Casimir bounds for Fe₈ as an 8-site fragment of the square lattice

All 8 sites are Fe³⁺ (s = 5/2). H = Σ J Sᵢ·Sⱼ over 9 bonds (model values, cm⁻¹):
J = 60 on 1–3, 2–3, 2–5, 3–4, 3–6, 4–7, 5–6, 6–7, 7–8
Bound E₀, the lowest of its 1,679,616 energies, by splitting H into solvable pieces.

Bounds, including those in the coupled state's steps, are rounded outwards (lower ones down, upper ones up). Gaps, the slack and its shares come from the printed numbers.

If H is a sum of pieces, E₀ is at least the sum of their lowest eigenvalues. S(A) sums the spins on the sites A, so S(A)² = Σ s(s+1) + 2Σ Sᵢ·Sⱼ. Two such spins of sizes a and b, coupled to c (written a ⊗ b → c), have S(A)·S(B) = [c(c+1) − a(a+1) − b(b+1)]/2.

Minimizing each bond, E₀ ≥ −9×60×(5/2)×(5/2 + 1) = −4725. That would need S₃·S(1,2,4,6) = −4×8.75 = −35, below its minimum −27.5.

A star is a site with some of its neighbours. A linear program shares the couplings among stars:
  60 S₃·S(1,2,4,6) ≥ −60×(5/2)×(10 + 1) = −1650
  60 S₇·S(4,6,8) ≥ −60×(5/2)×(15/2 + 1) = −1275
  60 S₅·S(2,6) ≥ −60×(5/2)×(5 + 1) = −900
So E₀ ≥ −1650 − 1275 − 900 = −3825. Bicliques such as S(2,6)·S(3,5) gain nothing.

Any state's mean energy bounds E₀ from above. A collinear state with 3, 5, 7 down satisfies every bond and gives −9×375 = −3375. In a coupled state Sᵢ acts as gᵢS(A) (projection theorem), with g = 1 at first. Joining A to B adds the energy K times the product S(A)·S(B), where K = Σ J gᵢgⱼ over the bonds between them:
  Align S(4,6,8) to 15/2: g = 1/3.
  S(4,6,8) with S₇, 15/2 ⊗ 5/2 → 5: product (30 − 63.75 − 8.75)/2 = −21.25, K = 3×60×(1/3) = 60, energy −1275; g scales by (63.75 − 21.25)/30 = 17/12 and −5/12.
  S₂ with S(4,6,7,8), 5/2 ⊗ 5 → 15/2: product (63.75 − 8.75 − 30)/2 = 12.5, K = 0, energy 0; g scales by (8.75 + 12.5)/63.75 = 1/3 and 2/3.
  S(2,4,6,7,8) with S₅, 15/2 ⊗ 5/2 → 5: product (30 − 63.75 − 8.75)/2 = −21.25, K = 60×(1/3) + 60×(17/54) = 350/9, energy −14875/18; g scales by (63.75 − 21.25)/30 = 17/12 and −5/12.
  S₁ with S(2,4…8), 5/2 ⊗ 5 → 15/2: product (63.75 − 8.75 − 30)/2 = 12.5, K = 0, energy 0; g scales by (8.75 + 12.5)/63.75 = 1/3 and 2/3.
  S(1,2,4…8) with S₃, 15/2 ⊗ 5/2 → 5: product (30 − 63.75 − 8.75)/2 = −21.25, K = 60×(1/3) + 60×(17/54) + 2×60×(289/972) = 6040/81, energy < −1584.56.
So E₀ ≤ −1275 − 14875/18 − 1584.56 < −3685.9, with S = 5.

method | certified E₀ | relative gap to −3754.4
9 bonds | ≥ −4725.0 | 26%
+ 22 stars | ≥ −3825.0 | 1.9%
+ 2 bicliques | ≥ −3825.0 | 1.9%
+ mixtures of S(A)², S(B)², S(A)·S(B) (0.3 s) | ≥ −3825.0 | 1.9%
SDP, ⟨O†O⟩ ≥ 0 for O linear in the spins (28 moments, <0.1 s) | ≥ −4725.1 | 26%
SDP, O quadratic (434 moments, 0.2 s) | ≥ −3757.9 | 0.093%
collinear | ≤ −3375.0 | 10%
coupled | ≤ −3685.9 | 1.8%
matrix-product state (80 multiplets kept, S = 5, 2 s) | ≤ −3754.4 | 0

Uncertified ⟨Sᵢ·Sⱼ⟩ in the matrix-product state (coupled state in brackets): −6.94 (−7.08) on 1–3, −6.74 (−6.69) on 2–3, −7.45 (−7.08) on 2–5, −6.79 (−6.32) on 3–4, −6.65 (−6.32) on 3–6, −7.02 (−7.08) on 4–7, −7.09 (−6.69) on 5–6, −6.68 (−7.08) on 6–7, −7.22 (−7.08) on 7–8. The last split's slack, −3754.4 + 3825 = 70.6, divides among its pieces by how far their means in that state (from unrounded correlations) exceed their minima:
piece | mean | minimum | share
60 S₅·S(2,6) | −872 | −900 | 40%
60 S₃·S(1,2,4,6) | −1627 | −1650 | 33%
60 S₇·S(4,6,8) | −1255.3 | −1275 | 28%
Rounding makes the shares total 101%.